Ground-state phase diagram of the Ising model on the simple cubic lattice

The infinite simple cubic lattice consists of the integer points (x, y, z), with metric R² = x² + y² + z². Each site has a spin σ = ±1, and H = Σ J σᵢσⱼ + Σ Y σᵢσⱼσₖσₗ, counting each pair once, with couplings labelled by symmetry class. Y acts on every image of the tetrahedron (0,0,0), (1,0,0), (1,1,0), (0,0,1) (24 per site).

class | R² | example | pairs per site
1 | 1 | (0,0,0) to (1,0,0) | 3
2 | 2 | (0,0,0) to (1,1,0) | 6
3 | 3 | (0,0,0) to (1,1,1) | 4

Bound the ground-state energy per site, E₀, for all real J₁, J₂, J₃ and Y.

With spatial averages C = ⟨σᵢσⱼ⟩ and U = ⟨σᵢσⱼσₖσₗ⟩, the energy per site is E = 3J₁C₁ + 6J₂C₂ + 4J₃C₃ + 24YU. An inequality that holds in every state of a small cluster can be averaged over all the cluster's symmetry images. That makes it a linear constraint on these moments in any configuration, periodic or not. Below, a, b, c, … are the values on a cluster's sites, in order, and brackets give the classes of their pairs.

On the tetrahedron a (0,0,0), b (1,0,0), c (1,1,0), d (0,0,1) [ab, ad, bc in class 1; ac, bd in 2; cd in 3; abcd in U], ⟨(1−a)(1−b)(1+c)(1+d) + (1+a)(1+b)(1−c)(1−d)⟩ = 2 − 2C₁ − 4C₂ + 2C₃ + 2U, so L₁ = 1 − C₁ − 2C₂ + C₃ + U ≥ 0.
On the sites of L₁, ⟨(1−a)(1+b)(1+c)(1−d) + (1+a)(1−b)(1−c)(1+d)⟩ = 2 + 2C₁ − 4C₂ − 2C₃ + 2U, so L₂ = 1 + C₁ − 2C₂ − C₃ + U ≥ 0.
On the sites of L₁, ⟨(1−a)(1+b)(1−c)(1+d) + (1+a)(1−b)(1+c)(1−d)⟩ = 2 − 6C₁ + 4C₂ − 2C₃ + 2U, so L₃ = 1 − 3C₁ + 2C₂ − C₃ + U ≥ 0.
On the sites of L₁, ⟨(1−a)(1−b)(1−c)(1−d) + (1+a)(1+b)(1+c)(1+d)⟩ = 2 + 6C₁ + 4C₂ + 2C₃ + 2U, so L₄ = 1 + 3C₁ + 2C₂ + C₃ + U ≥ 0.
On the 6-site cluster a (0,0,0), b (1,0,0), c (0,1,0), d (1,1,0), e (0,0,1), f (1,0,1), add these lines, whose means follow the arrows:
  2(cd + ef) − 2(ac + ae + bd + bf) − 4ab → −8C₁
  2(ce + df) + ad + af + bc + be → 8C₂
  4(cf + de) → 8C₃
  −2(abcf + abde) − 3(acde + acef + bcdf + bdef) → −16U
Over 2⁶ states the least sum is −8, so L₅ = 1 − C₁ + C₂ + C₃ − 2U ≥ 0.
On the sites of L₅, add:
  4ab + 2(ac + ae + bd + bf) − 2(cd + ef) → 8C₁
  2(ce + df) + ad + af + bc + be → 8C₂
  −4(cf + de) → −8C₃
  −2(abcf + abde) − 3(acde + acef + bcdf + bdef) → −16U
Over 2⁶ states the least sum is −8, so L₆ = 1 + C₁ + C₂ − C₃ − 2U ≥ 0.
On a (0,0,0), b (1,0,0), c (0,1,0), d (1,1,0), e (0,0,1), f (1,0,1), g (0,1,1) [ab, ac, ae, bd, bf, cd, cg, ef, eg in 1; ad, af, ag, bc, be, ce, df, dg, fg in 2; bg, cf, de in 3], ⟨(a−b−c+d−e+f+g)²⟩ = 7 − 18C₁ + 18C₂ − 6C₃ ≥ 1, as the sum is odd, so L₇ = 1 − 3C₁ + 3C₂ − C₃ ≥ 0.
On the sites of L₇, ⟨(a+b+c+d+e+f+g)²⟩ = 7 + 18C₁ + 18C₂ + 6C₃ ≥ 1, so L₈ = 1 + 3C₁ + 3C₂ + C₃ ≥ 0.
On the cube a (0,0,0), b (1,0,0), c (0,1,0), d (1,1,0), e (0,0,1), f (1,0,1), g (0,1,1), k (1,1,1), add:
  −(ab + ac + ae + bd + bf + cd + cg + dk + ef + eg + fk + gk) → −12C₁
  −(ak + bg + cf + de) → −4C₃
  abcf + abcg + abde + abdk + abeg + abfk + acde + acdk + acef + acgk + aefk + aegk + bcdf + bcdg + bdef + bdgk + befg + bfgk + cdeg + cdfk + cefg + cfgk + defk + degk → 24U
Over 2⁸ states the least sum is −8, so L₉ = 2 − 3C₁ − C₃ + 6U ≥ 0.
On the sites of L₉, add:
  ab + ac + ae + bd + bf + cd + cg + dk + ef + eg + fk + gk → 12C₁
  ak + bg + cf + de → 4C₃
  abcf + abcg + abde + abdk + abeg + abfk + acde + acdk + acef + acgk + aefk + aegk + bcdf + bcdg + bdef + bdgk + befg + bfgk + cdeg + cdfk + cefg + cfgk + defk + degk → 24U
Over 2⁸ states the least sum is −8, so L₁₀ = 2 + 3C₁ + C₃ + 6U ≥ 0.

These enclose a polytope with 8 vertices. As E is linear, its least value at a vertex bounds E₀ from below.

vertex | k with Lₖ = 0 | C₁ | C₂ | C₃ | U | E
I | 1, 2, 3, 5, 6, 7 | 1 | 1 | 1 | 1 | 3J₁ + 6J₂ + 4J₃ + 24Y
II | 1, 3, 4, 5, 7, 8, 9, 10 | 1/3 | −1/3 | −1 | −1/3 | J₁ − 2J₂ − 4J₃ − 8Y
III | 2, 3, 4, 6, 7, 8, 9, 10 | −1/3 | −1/3 | 1 | −1/3 | 4J₃ − J₁ − 2J₂ − 8Y
IV | 1, 2, 4, 5, 6, 8 | −1 | 1 | −1 | 1 | 6J₂ + 24Y − 3J₁ − 4J₃
V | 1, 2, 9, 10 | 0 | 1/3 | 0 | −1/3 | 2J₂ − 8Y
VI | 1, 2, 3, 9 | 1/2 | 1/2 | 1/2 | 0 | (3J₁ + 6J₂ + 4J₃)/2
VII | 5, 6, 7, 8 | 0 | −1/3 | 0 | 1/3 | 8Y − 2J₂
VIII | 1, 2, 4, 10 | −1/2 | 1/2 | −1/2 | 0 | (6J₂ − 3J₁ − 4J₃)/2

Periodic structures realize these:
I: σ = +1 everywhere.
II: σ = −1 only where z ≡ 0 mod 2 (2-site cell).
III: σ = −1 only where y + z ≡ 0 mod 2 (2-site cell).
IV: σ = −1 only where x + y + z ≡ 0 mod 2 (2-site cell, rock-salt order).
V: σ = −1 only where 2x + 2y + z ≡ 0 mod 4 (4-site cell).
VI: σ = +1 only at (0,0,0), with periods (2,0,0), (0,2,0), (0,0,2) (8-site cell).
VII: σ = −1 only at (0,0,0), (1,0,0), (0,1,0), (0,1,1), with periods (2,0,0), (0,2,0), (0,0,2) (8-site cell).
VIII: σ = +1 only at (0,0,0), (1,1,0), (1,0,1), with periods (2,0,0), (0,2,0), (0,0,2) (8-site cell).

As all 8 are realized, the bound is always exact. A realized vertex is a ground state wherever no adjacent vertex (in brackets) is lower, for example:
VI: 3J₁ + 6J₂ + 4J₃ + 48Y ≥ 0 (I), J₁ + 10J₂ + 12J₃ + 16Y ≤ 0 (II), 4J₃ ≥ 5J₁ + 10J₂ + 16Y (III), 3J₁ + 2J₂ + 4J₃ + 16Y ≤ 0 (V).
VII: 3J₁ + 8J₂ + 4J₃ + 16Y ≥ 0 (I), J₁ ≥ 4J₃ + 16Y (II), 4J₃ ≥ J₁ + 16Y (III), 8J₂ + 16Y ≥ 3J₁ + 4J₃ (IV).
VIII: 5J₁ ≥ 10J₂ + 4J₃ + 16Y (II), J₁ + 12J₃ ≥ 10J₂ + 16Y (III), 6J₂ + 48Y ≥ 3J₁ + 4J₃ (IV), 3J₁ + 4J₃ ≥ 2J₂ + 16Y (V).

The last table starts from the box in which each moment has its own range, and admits the Lₖ by cluster size. It counts the region's vertices and those that a structure realizes. The searches whose results were kept took 0.5 s, with candidate clusters and inequalities already listed.

inequalities | vertices | realized | relative volume
none | 16 | 2 | 36.0
up to 4 sites | 9 | 4 | 4.67
up to 6 sites | 6 | 4 | 1.20
up to 7 sites | 6 | 5 | 1.11
up to 8 sites | 8 | 8 | 1.00